The order of the levels of a model metal cluster of 58 electrons with a lowered centre

In the continuum in three dimensions, H = −½∇² + V(r) in atomic units, with V(r) = −0.22/(1 + e^((r − 15)/0.8)) − 0.15e^(−0.03r²). The parameters are round model values. A level's label starts with its number of radial nodes plus one. In what order do the bound levels come, as 58 spin-½ particles fill them, and how short a proof does each step have?

Bounds are rounded outwards (lower ones down, upper ones up), and each staircase's heights away from the curve that it bounds, sometimes with an extra margin. Gaps between levels come from the printed numbers.

At a fixed energy ε, the reduced radial function obeys w″ = Qw, with Q = ℓ(ℓ + 1)/r² + 2(V − ε). By Sturm's theorem its zeros count the sector's levels below ε, and raising Q can only remove zeros. So a staircase above Q can prove that one level is below ε, and a staircase below Q that the next is above. The table lists consecutive levels from a validated integration, leaving out the deepest, with the running number of states. It then gives the gap to the next level, between the middles of their intervals and relative to the lower one's binding energy, a separating ε, and the fewest steps found for the two staircases, with at most 60 each and round radii.

level | E between | states | gap | ε | steps
1p | −0.2065 and −0.2064 | 8 | 13% | −0.19 | 7 + 11
2s | −0.1802 and −0.1801 | 10 | 7.0% | −0.174 | 17 + 7
1d | −0.1676 and −0.1675 | 20 | 17% | −0.159 | 10 + 6
2p | −0.13917 and −0.13916 | 26 | 5.4% | – | none found
1f | −0.13164 and −0.13163 | 40 | 28% | −0.11 | 7 + 11
3s | −0.095011 and −0.095010 | 42 | 0.53% | – | none found
1g | −0.094504 and −0.094503 | 60 | 4.1% | – | none found
2d | −0.09066 and −0.09065 | 70 | 39% | −0.07 | 10 + 7
1h | −0.05494 and −0.05493 | 92 | 20% | – | none found
3p | −0.04395 and −0.04394 | 98 | – | – | –
In this model the 58 particles leave two places free in 1g.

Three of these pairs of staircases are written out below. On a step of height ±k², let a be k times its length. Then y = w′/w becomes k(y + k tanh a)/(k + y tanh a) for +k², and k(y − k tan a)/(k + y tan a) for −k². w starts at zero, and the last step adds a zero if it's entered with y < −k. A wall is an infinitely high step, which starts w at zero or ends the count. Each row gives the radius where a step ends, its height (proved in interval arithmetic), a, the new y and the zeros so far. The proof itself uses unrounded a and y.

For 1p < −0.19, Q = 2/r² + 0.38 − 0.44/(1 + e^(1.25(r − 15))) − 0.3e^(−0.03r²), and a staircase above Q must give at least one zero:
r | height | a | y | zeros
1.2 | wall | – | ∞ | 0
2.2 | 1.042 | 1.021 | 1.325 | 0
3.2 | 0.094 | 0.3066 | 0.6198 | 0
7.3 | −0.083 | 1.181 | −0.01312 | 0
11.5 | −0.045 | 0.8910 | −0.2983 | 0
13.5 | 0.009 | 0.1897 | −0.6837 | 0
∞ | 0.385 | – | k ≈ 0.6205 | 1

For 2s > −0.19, Q = 0.38 − 0.44/(1 + e^(1.25r − 18.75)) − 0.3e^(−0.03r²), and a staircase below Q must give at most one zero:
r | height | a | y | zeros
2.1 | −0.361 | 1.262 | 0.1918 | 0
3.2 | −0.323 | 0.6252 | −0.1756 | 0
6.5 | −0.281 | 1.749 | 0.9741 | 1
8 | −0.145 | 0.5712 | 0.2759 | 1
9.2 | −0.104 | 0.3870 | 0.1071 | 1
10.5 | −0.084 | 0.3768 | −0.006605 | 1
12.5 | −0.07 | 0.5292 | −0.1637 | 1
14 | −0.045 | 0.3182 | −0.3132 | 1
15 | 0.037 | 0.1924 | −0.4006 | 1
17.5 | 0.159 | 0.9969 | −0.4126 | 1
∞ | 0.361 | – | k ≈ 0.6008 | 1

For 2s < −0.174, Q = 0.348 − 0.44/(1 + e^(1.25r − 18.75)) − 0.3e^(−0.03r²), and a staircase above Q must give at least two zeros:
r | height | a | y | zeros
2 | −0.358 | 1.197 | 0.2349 | 0
2.75 | −0.331 | 0.4315 | −0.02523 | 0
3.4 | −0.304 | 0.3584 | −0.2358 | 0
4.1 | −0.273 | 0.3657 | −0.5270 | 0
5 | −0.233 | 0.4344 | −1.522 | 0
7.8 | −0.14 | 1.048 | 0.3586 | 1
8.8 | −0.121 | 0.3479 | 0.1692 | 1
9.7 | −0.109 | 0.2971 | 0.05890 | 1
10.5 | −0.101 | 0.2542 | −0.02260 | 1
11.5 | −0.092 | 0.3033 | −0.1203 | 1
12.5 | −0.076 | 0.2757 | −0.2263 | 1
13 | −0.06 | 0.1225 | −0.2893 | 1
13.5 | −0.034 | 0.09220 | −0.3583 | 1
14 | 0.006 | 0.03873 | −0.4328 | 1
14.5 | 0.061 | 0.1235 | −0.5129 | 1
15.5 | 0.195 | 0.4416 | −0.6364 | 1
∞ | 0.349 | – | k ≈ 0.5908 | 2

For 1d > −0.174, Q = 6/r² + 0.348 − 0.44/(1 + e^(1.25(r − 15))) − 0.3e^(−0.03r²), and a staircase below Q must give no zeros:
r | height | a | y | zeros
3 | 0.3456 | 1.764 | 0.6235 | 0
4.3 | 0.0602 | 0.3190 | 0.3919 | 0
5.8 | −0.023 | 0.2275 | 0.2232 | 0
13.5 | −0.0475 | 1.678 | −0.2641 | 0
14.5 | −0.0019 | 0.04359 | −0.3615 | 0
15.5 | 0.0893 | 0.2988 | −0.4234 | 0
∞ | 0.2193 | – | k ≈ 0.4683 | 0

For 1f < −0.11, Q = 12/r² + 0.22 − 0.44/(1 + e^(1.25(r − 15))) − 0.3e^(−0.03r²), and a staircase above Q must give at least one zero:
r | height | a | y | zeros
4.5 | wall | – | ∞ | 0
6.8 | 0.21 | 1.054 | 0.5850 | 0
8.9 | −0.035 | 0.3929 | 0.2210 | 0
13.5 | −0.096 | 1.425 | −0.3226 | 0
14.5 | −0.01 | 0.1000 | −0.4919 | 0
16 | 0.169 | 0.6166 | −0.7754 | 0
∞ | 0.251 | – | k ≈ 0.5010 | 1

For 3s > −0.11, Q = 0.22 − 0.44/(1 + e^(1.25r − 18.75)) − 0.3e^(−0.03r²), and a staircase below Q must give at most two zeros:
r | height | a | y | zeros
2.1 | −0.521 | 1.516 | 0.03975 | 0
5.1 | −0.483 | 2.085 | 1.413 | 1
6.2 | −0.358 | 0.6582 | 0.3364 | 1
7.3 | −0.315 | 0.6174 | −0.04355 | 1
11 | −0.281 | 1.961 | 1.037 | 2
13 | −0.226 | 0.9508 | 0.09152 | 2
14 | −0.189 | 0.4347 | −0.1005 | 2
15 | −0.123 | 0.3507 | −0.2556 | 2
16 | −0.001 | 0.03162 | −0.3448 | 2
27.5 | 0.121 | 4.000 | 0.2981 | 2
∞ | 0.219 | – | k ≈ 0.4680 | 2